Ising complete graph of five spins with a staggered mode

With Pauli matrices X, Y, Z, and no cut-off on the quanta, whose energy is the unit,
H = h + a†a + gV(a + a†), g = 0.2,
h = X₁ + X₂ + X₃ + X₄ + X₅ + 0.5(Z₁Z₂ + Z₁Z₃ + Z₁Z₄ + Z₁Z₅ + Z₂Z₃ + Z₂Z₄ + Z₂Z₅ + Z₃Z₄ + Z₃Z₅ + Z₄Z₅),
V = Z₁ − Z₂ − Z₃ − Z₄ − Z₅.
Enclose the lowest energy E.

Bounds are rounded outwards (lower ones down, upper ones up). Gaps come from the printed numbers.

h has the lowest level −5.3609. With |A|² = A†A, dropping |a + gV|² leaves h − 0.04V² ≥ −5.554, where
V² = 5 − 2(Z₁Z₂ + Z₁Z₃ + Z₁Z₄ + Z₁Z₅ − Z₂Z₃ − Z₂Z₄ − Z₂Z₅ − Z₃Z₄ − Z₃Z₅ − Z₄Z₅).
The bound ignores the commutators
C = [h, V] = −2i(Y₁ − Y₂ − Y₃ − Y₄ − Y₅),
D = [V, C] = −4(X₁ + X₂ + X₃ + X₄ + X₅),
C†C = 20 − 8(Y₁Y₂ + Y₁Y₃ + Y₁Y₄ + Y₁Y₅ − Y₂Y₃ − Y₂Y₄ − Y₂Y₅ − Y₃Y₄ − Y₃Y₅ − Y₄Y₅).

Eigenstates have ⟨[H, Va]⟩ = ⟨(C − V)a − gV²⟩ = 0. Adding cg times this and its adjoint turns the square into |a + g(1 − c)V − gcC|², and leaves h − g²[(1 + c²)V² − c(1 − c)D + c²C†C]. Its lowest level, a lower bound on E for any c, is at least −5.496 at c = 0.1, −5.480 at 0.15, −5.473 at 0.2, −5.475 at 0.25 and −5.486 at 0.3 (near the best of eleven values tried, 20 ms in all). For c = 0.2 the operator is
h − 0.0416V² + 0.0064D − 0.0016C†C = −0.24 + 0.9744(X₁ + X₂ + X₃ + X₄ + X₅) + 0.0128(Y₁Y₂ + Y₁Y₃ + Y₁Y₄ + Y₁Y₅ − Y₂Y₃ − Y₂Y₄ − Y₂Y₅ − Y₃Y₄ − Y₃Y₅ − Y₄Y₅) + 0.5832(Z₁Z₂ + Z₁Z₃ + Z₁Z₄ + Z₁Z₅) + 0.4168(Z₂Z₃ + Z₂Z₄ + Z₂Z₅ + Z₃Z₄ + Z₃Z₅ + Z₄Z₅).

The adiabatic bound works with the coordinate q = (a + a†)/2 instead. The zero-point energy of an oscillator of frequency κ gives a†a ≥ (1 − κ²)q² − (1 − κ)/2, and what is left can be minimized at each q. The lowest level of h + 0.4qV is concave in q, so it lies above its chords, and its slope is at most 2 in size. At q = 0, ±0.2, …, ±1.2 it is at least −5.361, −5.376, −5.421, −5.492, −5.589, −5.707, −5.845. With κ = 0.65 the worst piece is −5.361 − 0.075q + 0.5775q² − 0.175, at q ≈ 0.065, so E ≥ −5.539. A finer and wider grid gives −5.463 at κ = 0.8, and a coherent state at q = 0 gives E ≤ −5.360.

Ritz gives −5.4217 with 1 quantum, −5.42718 with 2 and −5.4277187 with 4. From below, E ≥ x if every 32×32 pivot Fₙ = h + n − x − (n + 1)g²VFₙ₊₁⁻¹V is positive, where a completed square shows Fₙ ≥ n/2 for large n. With that and Ritz at 16 quanta, E is in [−5.4277215, −5.4277214] (70 ms). Relative to the shift from h's level (≈ 0.0668) the gaps are 189% (square), 68% (commutator) and 53% (adiabatic).

uncertified means | h | V² | D | C†C
lowest level at c = 0 | −5.35 | 5.13 | 19.15 | 20.33
at c = 0.2 | −5.35 | 5.06 | 19.11 | 20.65
Ritz state, with ⟨a†a⟩ ≈ 0.030 | −5.31 | 4.88 | 18.95 | 22.74

As g varies, with the lower bounds on the left:
g | square | commutator (c) | adiabatic (κ) | E | coherent state
0.05 | −5.373 | −5.368 (0.2) | −5.369 (0.985) | [−5.365, −5.364] | −5.360
0.1 | −5.407 | −5.388 (0.2) | −5.386 (0.95) | [−5.377, −5.376] | −5.360
0.15 | −5.467 | −5.422 (0.2) | −5.421 (0.88) | [−5.397, −5.396] | −5.360
0.2 | −5.554 | −5.473 (0.2) | −5.463 (0.8) | [−5.428, −5.427] | −5.360
0.3 | −5.835 | −5.645 (0.2) | −5.625 (0.55) | [−5.535, −5.534] | −5.360
0.4 | −6.341 | −6.004 (0.25) | −6.003 (0.2) | [−5.785, −5.784] | −5.553